A waveguide of width 3 with two bulges

x | 0 | 2 | 5 | 6 | 7 | 10 | 11 | 13 | 16 | 20
ceiling | 3 | 7 | 6 | 6 | 4 | 4 | 2 | 2 | 3 | 3
floor | 0 | 1 | 1 | 2 | 1 | 2 | 1 | −1 | −1 | 0

Two hard walls run straight between these heights, and level beyond them. Bound the eigenvalues λₙ of −∇² below the continuum.

Bounds are rounded outwards (lower ones down, upper ones up), and all levels with the potential V are rounded down. Gaps and percentages come from the printed numbers.

The continuum's edge is π²/9 = 1.096623. A cross-section of width w costs at least V = π²/w², so the lowest level of −f″ + Vf is a lower bound. Trial states f(x) times the local transverse ground state instead see W = V + (π²(a² + ab + b²)/3 + (a − b)²/4)/w², where a and b are the floor's and ceiling's slopes. So every level of −f″ + Wf is an upper bound (Born–Huang).

x | w | a, b | Ww²
0 to 2 | 3 to 6 | 1/2, 2 | 11π²/4 + 9/16 = 27.70
2 to 5 | 6 to 5 | 0, −1/3 | 28π²/27 + 1/36 = 10.26
5 to 6 | 5 to 4 | 1, 0 | 4π²/3 + 1/4 = 13.41
6 to 7 | 4 to 3 | −1, −2 | 10π²/3 + 1/4 = 33.15
7 to 10 | 3 to 2 | 1/3, 0 | 28π²/27 + 1/36 = 10.26
10 to 11 | 2 to 1 | −1, −2 | 10π²/3 + 1/4 = 33.15
11 to 13 | 1 to 3 | −1, 0 | 4π²/3 + 1/4 = 13.41
13 to 16 | 3 to 4 | 0, 1/3 | 28π²/27 + 1/36 = 10.26
16 to 20 | 4 to 3 | 1/4, 0 | 49π²/48 + 1/64 = 10.09

At the energy edge − κ², the solution that decays on the left starts with f′/f = κ. By Sturm, a level lies lower exactly if f has a node or ends with f′/f < −κ. In unit steps, integrate with each step's least V at κ = 0.81, and with its largest W at κ = 0.6. The integration carries unrounded values.

to x | w there | least V | f′/f | largest W | f′/f
1 | 9/2 | 0.487 | 0.476 | 3.078 | 1.469
2 | 6 | 0.274 | 0.199 | 1.368 | 0.898
3 | 17/3 | 0.274 | 0.019 | 0.320 | 0.201
4 | 16/3 | 0.307 | −0.118 | 0.361 | −0.187
5 | 5 | 0.347 | −0.244 | 0.411 | −0.702
6 | 4 | 0.395 | −0.387 | 0.838 | −1.885
7 | 3 | 0.617 | −0.347 | 3.683 | node
8 | 8/3 | 1.097 | 0.274 | 1.443 | –
9 | 7/3 | 1.388 | 0.829 | 1.885 | –
10 | 2 | 1.813 | 1.134 | 2.566 | –
11 | 1 | 2.467 | 1.405 | 33.149 | –
12 | 2 | 2.467 | 1.423 | 13.409 | –
13 | 3 | 1.097 | 0.903 | 3.352 | –
14 | 10/3 | 0.888 | 0.723 | 1.140 | –
15 | 11/3 | 0.734 | 0.597 | 0.924 | –
16 | 4 | 0.617 | 0.488 | 0.763 | –
17 | 15/4 | 0.617 | 0.448 | 0.718 | –
18 | 7/2 | 0.702 | 0.488 | 0.824 | –
19 | 13/4 | 0.806 | 0.567 | 0.955 | –
20 | 3 | 0.934 | 0.667 | 1.121 | –

The first ends above −0.81 with no node, so no level is below 0.4405. The second has a node, so λ₁ ≤ 0.7367. These and finer steps give these levels, where with V only the first is a bound:

step | levels with V | with W
1 | 0.4522, 0.8070, 0.8354 | 0.7329, 0.9558
1/4 | 0.4861, 0.8466, 0.9068 | 0.6677, 0.9017
1/32 | 0.4980, 0.8596, 0.9314 | 0.6528, 0.8878

Cutting off a lead 1.5 widths down with a Robin wall of coefficient κ leaves a tail that costs at least its threshold minus κ². So λₙ is at least the smaller of that and the cut region's n-th level, which finite elements bound by Lehmann–Goerisch. The same functions, with tails that decay at the rate κ, give upper bounds. Binding is the edge minus the upper bound.

n | κ | lower | upper | binding/edge | gap/binding
1 | 0.7052 | 0.599073 | 0.599088 | 45.4% | 0.0030%
2 | 0.4623 | 0.882786 | 0.882787 | 19.5% | 0.00047%

Neumann cuts at x = 0 and 20 leave level 3 at or above 1.150, so exactly two levels lie below the edge. Of the binding energies of the first two, in steps of 1/32, V gives 120% and 111%, and W gives 89% and 98%. The stepped V also has one spurious level.